The Neumann gap of a polyomino of 16 squares

· · · · A · · ·
· · · · B · · ·
· · · C D E F G
· · H I · J K ·
L M N · · · · ·
· O P · · · · ·

With ∂ψ/∂n = 0 on the boundary of these 16 unit squares, the continuum −∇² has λ₁ = 0. Bound λ₂. Where is its eigenfunction steepest?

Bounds are rounded outwards (lower ones down, upper ones up). Widths come from the printed bounds.

Let m be the mean of ψ on a square. Over adjacent pairs, Σ(m − m′)² ≤ ∫|∇ψ|², and the variance within the squares is at most ∫|∇ψ|²/π². Adding the variances between and within them gives 1/λ₂ ≤ 1/a + 1/π², where a is the gap of the squares' graph Laplacian.

Dropping JK and OP leaves a tree. Join every pair of squares by its path. By Cauchy–Schwarz, 16/a is at most the largest total length of the paths through one link.

link | smaller side | sizes | each side's summed distances to it | total length
CI | HILMNOP | 7, 9 | 17, 22 | 7×9 + 9×17 + 7×22 = 370
CD | CHILMNOP | 8, 8 | 24, 14 | 8×8 + 8×24 + 8×14 = 368
HI | HLMNOP | 6, 10 | 11, 31 | 6×10 + 10×11 + 6×31 = 356
HN | LMNOP | 5, 11 | 6, 41 | 5×11 + 11×6 + 5×41 = 326
DE | EFGJK | 5, 11 | 6, 35 | 5×11 + 11×6 + 5×35 = 296
MN | LMO | 3, 13 | 2, 53 | 3×13 + 13×2 + 3×53 = 224
EF | FGK | 3, 13 | 2, 47 | 3×13 + 13×2 + 3×47 = 206
BD | AB | 2, 14 | 1, 43 | 2×14 + 14×1 + 2×43 = 128
LM | L | 1, 15 | 0, 67 | 15 + 67 = 82
MO | O | 1, 15 | 0, 67 | 15 + 67 = 82
FG | G | 1, 15 | 0, 61 | 15 + 61 = 76
FK | K | 1, 15 | 0, 61 | 15 + 61 = 76
AB | A | 1, 15 | 0, 57 | 15 + 57 = 72
NP | P | 1, 15 | 0, 57 | 15 + 57 = 72
EJ | J | 1, 15 | 0, 51 | 15 + 51 = 66

So a ≥ 8/185 and λ₂ ≥ 0.0430. The full Laplacian has the diagonal (1, 2, 2, 3, 3, 3, 1, 2, 2, 2, 2, 1, 3, 3, 2, 2). With 0.061 taken off it, the pivots are 0.939, 0.874, 1.94, 1.28, 2.16, 2.48, 0.535, 1.94, 0.599, 1.22, −0.368, 0.939, 1.87, 1.75, 1.24, 1.6×10⁻⁵. Only K's is negative, so a > 0.061 and λ₂ ≥ 0.0606. From above, try a bilinear ψ with these corner values:

  ·   ·   ·   · −11 −11   ·   ·   ·
  ·   ·   ·   · −11 −10   ·   ·   ·
  ·   ·   ·  −1  −6 −11 −18 −21 −22
  ·   ·  12   6  −1 −14 −19 −21 −22
 24  23  17  12   6 −18 −19 −20   ·
 24  23  21  20   ·   ·   ·   ·   ·
  ·  23  22  22   ·   ·   ·   ·   ·

Summed from A to P, ∫|∇ψ|² = (4 + 84 + 436 + 556 + 244 + 40 + 6 + 364 + 508 + 94 + 16 + 6 + 136 + 286 + 16 + 16)/6 = 1406/3, ∫ψ² = (4162 + 3282 + 226 + 2566 + 8770 + 14062 + 16644 + 5152 + 1444 + 11068 + 14050 + 19884 + 15940 + 11164 + 17830 + 16264)/36 = 40627/9 and ∫ψ = 1/4. Without its mean, ψ gives λ₂ ≤ 0.104. On triangles of diameter h, Crouzeix–Raviart elements with Liu's correction, and conforming linear ones, give these lower and upper bounds:

h | edges | lower | upper | width/upper | time
1 | 111 | 0.073 | 0.106 | 31% | 10 ms
1/2 | 414 | 0.0810 | 0.0938 | 14% | 20 ms
1/4 | 1596 | 0.0844 | 0.0895 | 5.7% | 50 ms
1/8 | 6264 | 0.0858 | 0.0879 | 2.4% | 0.3 s (also bounding λ₃ to λ₆)

As the last mesh also gives λ₃ ≥ 0.319, the level is simple. An accurate trial state spends these percentages of its kinetic energy in each square, uncertified:

 ·  ·  ·  · <1  ·  ·  ·
 ·  ·  ·  ·  2  ·  ·  ·
 ·  ·  · 17 19  8  2 <1
 ·  · 15 19  ·  2 <1  ·
<1  4 11  ·  ·  ·  ·  ·
 · <1  1  ·  ·  ·  ·  ·

C, D and I take 55% of it, on 19% of the area.